Freezing one spin at a time: a lower bound for a C₁₄H₁₄ dianion with one hexagon in the Hubbard model

The neutral parent is C₁₄H₁₄, with the SMILES [CH2]C(=C)C=C1C=C([CH2])C=CC1=CC=C. Its 14 carbons, numbered in that order, have one π orbital each, and the 14 bonds are 1–2–3, 4–5–6–7–8, 9–10–11–12–13–14, 2–4, 5–11 and 7–9. The Hamiltonian is H = −t Σ hᵢⱼ + U Σ nᵢ↑nᵢ↓, where hᵢⱼ = Σσ (c†ᵢσ cⱼσ + h.c.) hops along a bond. Here t = 1 and U = 2, so energies are in units of t.

We bound E₀, the lowest energy of this finite lattice model with 16 π electrons, from below using only 14×14 matrices.

Bounds are rounded outwards (lower ones down, upper ones up), unless marked “about”. Gaps and percentages come from the printed numbers.

The Hückel levels are ±2.312, ±1.795, ±1.666, ±1.188, ±1.075, ±0.300 and 0 (twice), so 16 free electrons close a shell below a gap of 0.300. Minimizing the one-body part and the interaction separately gives about −12.67. From above, the best determinant found, with Sᶻ = 1, gives −7.623 and a matrix-product state of bond dimension 200 gives E₀ ≤ −8.358, a correlation energy of 0.735.

Every multiplet has a state with eight electrons of each spin. Write H = H↑ + H↓, where H↑ has the up spins' one-body terms and half of the interaction. The down electrons don't move in H↑ (a Falicov–Kimball model), so its minimum is found by freezing them on eight atoms, raising those by 1, and filling the lowest eight levels. H↓ has the same minimum. There are 3,003 patterns, in 2,211 symmetry classes, and all were bounded in interval arithmetic in 0.2 s. These are the lowest eight and the highest two. A bond is cut if just one of its ends holds a frozen electron.

frozen on | equivalent patterns | bonds cut | moving electrons there | energy ≥
{2, 5, 7, 10, 11, 12, 13, 14} | 1 | 9 | 3.15 | −4.8182
{2, 5, 7, 9, 10, 12, 13, 14} | 1 | 10 | 3.19 | −4.7862
{2, 5, 7, 9, 10, 11, 12, 14} | 1 | 9 | 3.19 | −4.7758
{2, 5, 6, 7, 10, 12, 13, 14} | 1 | 10 | 3.19 | −4.7476
{2, 5, 7, 9, 10, 11, 12, 13} | 1 | 8 | 3.23 | −4.7375
{2, 5, 6, 7, 10, 11, 12, 14} | 1 | 9 | 3.19 | −4.7372
{2, 5, 7, 8, 9, 10, 11, 13} | 1 | 9 | 3.20 | −4.7287
{2, 5, 7, 9, 11, 12, 13, 14} | 1 | 9 | 3.27 | −4.7263
{1, 2, 3, 4, 6, 8, 12, 14} | 1 | 7 | not unique | −3.7130
{1, 3, 4, 6, 8, 12, 13, 14} | 1 | 8 | not unique | −3.6925

With {2, 5, 7, 10, 11, 12, 13, 14} frozen, the filled levels are −1.724, −1.359, −0.856, −0.703, −0.368, 0 (twice) and 0.192, and the next is 1.098. Before rounding, the filled levels add up to the table's first energy, so E₀ ≥ 2×(−4.8182) = −9.6364. That closes 70% of the distance from −12.67 to the upper bound and leaves 174% of the correlation energy.

Nothing yet makes the frozen and the moving electrons share one density, as the two spins do at Sᶻ = 0 in any multiplet. Adding Σ wᵢ(nᵢ↑ − nᵢ↓) to H↑ and subtracting it from H↓ leaves H unchanged, and keeps the halves mirror images. A moving electron now pays wᵢ and a frozen one −wᵢ. The table gives mean densities per spin and atom for the pattern above, each rounded on its own, and tuned values of w, with w₁ = 0.

equivalent atoms | frozen | moving | trial state | w
1, 3 | 0 | 0.87 | 0.55 | 0
2 | 1 | 0.36 | 0.53 | −0.2
4 | 0 | 0.79 | 0.65 | −0.06
5 | 1 | 0.36 | 0.55 | −0.2
6 | 0 | 0.76 | 0.62 | −0.1
7 | 1 | 0.35 | 0.55 | −0.2
8 | 0 | 0.85 | 0.63 | −0.03
9 | 0 | 0.73 | 0.56 | −0.16
10 | 1 | 0.34 | 0.55 | −0.17
11 | 1 | 0.53 | 0.56 | −0.17
12 | 1 | 0.35 | 0.59 | −0.1
13 | 1 | 0.50 | 0.54 | −0.18
14 | 1 | 0.36 | 0.58 | −0.08

lowest patterns now | bonds cut | filled levels' sum ≥ | Σw over the pattern | energy ≥
{1, 3, 4, 5, 7, 11, 13, 14} | 10 | −5.2737 | −0.89 | −4.3837
{1, 3, 4, 5, 7, 10, 12, 13} | 12 | −5.2923 | −0.91 | −4.3823
{1, 3, 4, 5, 7, 8, 10, 12} | 11 | −5.1423 | −0.76 | −4.3823
{1, 2, 3, 5, 6, 7, 10, 13} | 9 | −5.4319 | −1.05 | −4.3819
{1, 4, 6, 7, 9, 11, 12, 14} | 10 | −5.2514 | −0.87 | −4.3814
{1, 4, 6, 9, 11, 12, 13, 14} | 9 | −5.2304 | −0.85 | −4.3804

So E₀ ≥ 2×(−4.3837) = −8.7674, and the gap shrinks by 68%, to 56% of the correlation energy. For other U and electron numbers N the same steps give:

U | N | a lowest pattern at w = 0 | bonds cut | E₀ ≥ | with tuned w | E₀ ≤ (determinant)
−4 | 16 | {1, 3, 4, 6, 8, 9, 11, 13} | 14 | −41.164 | −40.711 | −38.468
0.5 | 16 | {2, 5, 7, 10, 11, 12, 13, 14} | 9 | −14.742 | −14.422 | −14.315
4 | 16 | {2, 5, 7, 10, 11, 12, 13, 14} | 9 | −3.799 | −2.665 | −0.084
8 | 16 | {2, 5, 7, 10, 11, 12, 13, 14} | 9 | 6.227 | 7.244 | 10.513
16 | 16 | {2, 5, 7, 9, 10, 11, 12, 13} | 8 | 23.768 | 24.327 | 27.533
2 | 14 | {2, 4, 6, 8, 9, 11, 13} | 13 | −11.875 | −11.875 | −10.487
2 | 18 | {2, 5, 6, 7, 9, 10, 11, 12, 13} | 6 | −6.383 | −5.112 | −4.254